Barta's bound for the XY model on a pair of 4-rings joined by one bond

For 8 spins 1/2, H = Σ (SᵢˣSⱼˣ + SᵢʸSⱼʸ) over 9 bonds: 1–2, 1–4, 1–5, 2–3, 3–4, 5–6, 5–8, 6–7, 7–8. Bound the lowest energy E with total Sᶻ = 0, and the step from E to the lowest energy with Sᶻ = 1.

Bounds are rounded outwards (lower ones down, upper ones up) unless marked “about”, and the stars' minima are rounded down. Errors and the step's range come from the printed bounds.

Rotating the sublattice {1,3,6,8} by π about z (Marshall) makes every exchange element −1/2, so E ≥ min Hψ/ψ for any ψ > 0 on the 70 configurations with 4 spins down. If a counts antiparallel bonds, ψ = 1 has Hψ/ψ = −0.5a. As a is at most 9 and averages 9×2×4×4/(8×7) = 36/7, −4.5 ≤ E ≤ −2.571.

Take ψ = tᵃ with t = 1.19. Exchanging an antiparallel bond's spins adds −½t^(the change in a) to the diagonal energy. The worst configuration at each a:
a | configurations | down spins of the worst | Hψ/ψ
9 | 2 | {2,4,5,7} | −½(4t⁻² + 4t⁻³ + t⁻⁴) ≥ −2.849
8 | 2 | {1,3,5,7} | −½(4t⁻¹ + 4t⁻²) ≥ −3.094
7 | 8 | {2,4,5,6} | −½(t² + t + 3t⁻² + 2t⁻³) ≥ −2.956
6 | 8 | {1,3,5,6} | −½(t³ + t² + 2t⁻¹ + 2t⁻²) ≥ −3.098
5 | 28 | {2,3,5,6} | −½(2t² + 2t + 1) ≥ −3.107
4 | 20 | {1,2,5,6} | −½(2t³ + 2t²) ≥ −3.102
1 | 2 | {1,2,3,4} | −½(t⁴) ≥ −1.003
So E ≥ −3.107. Raising t worsens the row a = 5, and lowering it a = 8. Numerically, those values of a hold 20% and 11% of the true state's weight.

For comparison, a star of d bonds with Sᶻ = m has its lowest level at −Δ/4 − ½√((d+1)²/4 + (Δ² − 1)m²) if |m| ≤ (d − 1)/2, where Δ = 0 is the zz coupling. Its polarized states, at Δd/4, lie higher. H is the sum of the stars of 2 and 3 bonds around {1,3,6,8}, with the minima −½√(1.5² − 1×0.5²) and −4/4, so E ≥ −3×0.708 − 1 = −3.124.

The eigenvector certifies −2.93119 ≤ E ≤ −2.93118. Barta's and Rayleigh's bounds, each optimized, with parameters counted after symmetry and errors relative to that upper end:
  tᵃ (1 parameter): −3.100 (5.8%) and −2.813 (4.0%)
  a factor per bond (3 parameters): −3.092 (5.5%) and −2.829 (3.5%)
  + pairs at distance 2 (6 parameters): −2.967 (1.2%) and −2.93106 (0.0041%)
  + all pairs (7 parameters): −2.967 (1.2%) and −2.93107 (0.0038%)
Rayleigh's best t is about 1.243, and at its unrounded value Barta's bound is about −3.5.

With 3 spins down, such functions give [−2.665, −2.64997]. So by them alone the step lies between −2.665 + 2.93107 = 0.26607 and −2.64997 + 2.967 = 0.31703. That sector's eigenvector certifies [−2.65029, −2.65028], and the two eigenvectors narrow the difference to [0.28089, 0.28091].